Random springs in a harmonic square tube: the zero-point energy

Atoms of mass 1 on the infinite square tube (four legs, joined by a ring of rungs at every step) have one displacement x each. A site has 2 leg bonds and 2 rung bonds. A bond costs ½K(x_i − x_j)², with K = 1 (leg) and 1 (rung). Independently, with probability 3/4, each rung bond has its stiffness multiplied by 1/9.
Bound the quantum ground-state energy per atom, e, with ħ = 1.

Bounds and ranges, including those in percent, are rounded outwards (lower ends down, upper ends up). Gaps and other percentages come from the printed bounds.

Let ξ = 1 or 1/9 be the factor on a rung bond's stiffness, so that ξ_k = ⟨ξᵏ⟩ = 1/3, 7/27, 61/243, 547/2187. With D the force-constant matrix in mass-weighted coordinates, e = ½ tr √D per atom. This is 0.95481 to 0.95484 if every ξ = 1, and 0.69212 to 0.69215 if every ξ = 1/9. It is jointly concave in the ξ's and, as a trace norm, jointly convex in their square roots. By Jensen's inequality, the uniform crystal with ξ = 1/3 gives e ≤ 0.7731, and that with ξ = 1/4 = ⟨√ξ⟩² gives e ≥ 0.7448. Raising one ξ lowers D^(−1/2), and with it the slope of e in any other, so e is also concave in the probability. Two pure domains thus give e ≥ 1/4 × 0.95481 + 3/4 × 0.69212 ≥ 0.7577.

At most μ₀ = 1 mode per atom can have ω > 0. The moments μ_k = tr Dᵏ per atom are sums over closed walks on the springs. Staying on one has the weight K(1/m_i + 1/m_j), and stepping to another at the same atom ±K/m. Using one rung bond j times brings a factor ξ_j:
μ₁ = 2 + 2ξ₁ = 8/3
μ₂ = 6 + 8ξ₁ + 4ξ₂ + 2ξ₁² = 268/27
μ₃ = 20 + 36ξ₁ + 24ξ₂ + 12ξ₁² + 8ξ₃ + 12ξ₁ξ₂ = 10352/243
μ₄ = 70 + 160ξ₁ + 128ξ₂ + 88ξ₁² + 64ξ₃ + 96ξ₁ξ₂ + 16ξ₄ + 32ξ₁ξ₃ + 18ξ₂² + 4ξ₁²ξ₂ + 2ξ₁⁴ = 434530/2187

Now 2e sums ω over the modes, and μ_k sums ω²ᵏ. By Hölder's inequality, e ≤ ½√(μ₀μ₁) ≤ 0.8165 and e ≥ ½√(μ₁³/μ₂) ≥ 0.6910. Polynomials that are nonnegative for ω ≥ 0 and have no odd power beyond ω, summed over the modes, do better:
(ω − 1)²(ω − 2)²(ω² + 6ω + 11) = ω⁶ − 12ω⁴ + 75ω² − 108ω + 44 ≥ 0, so 216e ≤ 44μ₀ + 75μ₁ − 12μ₂ + μ₃, or e ≤ 0.7755.
ω(ω − 1.5)²(ω − 2.5)²(316ω³ + 2528ω² + 7201ω + 7680) = 316ω⁸ − 5597ω⁶ + 36387.25ω⁴ − 129135.9375ω² + 108000ω ≥ 0, so 216000e ≥ 129135.9375μ₁ − 36387.25μ₂ + 5597μ₃ − 316μ₄, or e ≥ 0.7353.

Such polynomials with n double roots need the moments up to μ_2n, and the best roots are Gauss nodes. The moments are exact, from an expansion in the fluctuations of ξ with the listed number of terms.
n | μ_2n/μ_(2n−1) | terms | e ≥ | e ≤ | gap/upper bound | seconds from n − 1 to n
2 | 4.66 | 47 | 0.740 | 0.774 | 4.4% | 0.003
3 | 5.16 | 195 | 0.7541 | 0.7675 | 1.7% | 0.003
4 | 5.50 | 728 | 0.7586 | 0.7656 | 0.91% | 0.006
5 | 5.73 | 2568 | 0.7606 | 0.7648 | 0.55% | 0.01
6 | 5.90 | 8594 | 0.76149 | 0.76428 | 0.37% | 0.04
8 | 6.13 | 87541 | 0.76223 | 0.76379 | 0.20% | 0.5
10 | 6.29 | 827915 | 0.76256 | 0.76355 | 0.13% | 6
11 | 6.35 | 2503689 | 0.76267 | 0.76349 | 0.11% | 18
In all, 0.76267 ≤ e ≤ 0.76349.

The random mixture lies 0.6% to 0.8% above two pure domains. At other probabilities, with n = 10:
probability | μ₁ | μ₂ | e ≥ | e ≤ | excess over domains
0.1 | 172/45 | 12524/675 | 0.93024 | 0.93125 | 0.1% to 0.3%
0.25 | 32/9 | 148/9 | 0.89346 | 0.89448 | 0.4% to 0.7%
0.5 | 28/9 | 1060/81 | 0.82970 | 0.83071 | 0.7% to 0.9%
0.9 | 2.4 | 1828/225 | 0.72047 | 0.72142 | 0.2% to 0.5%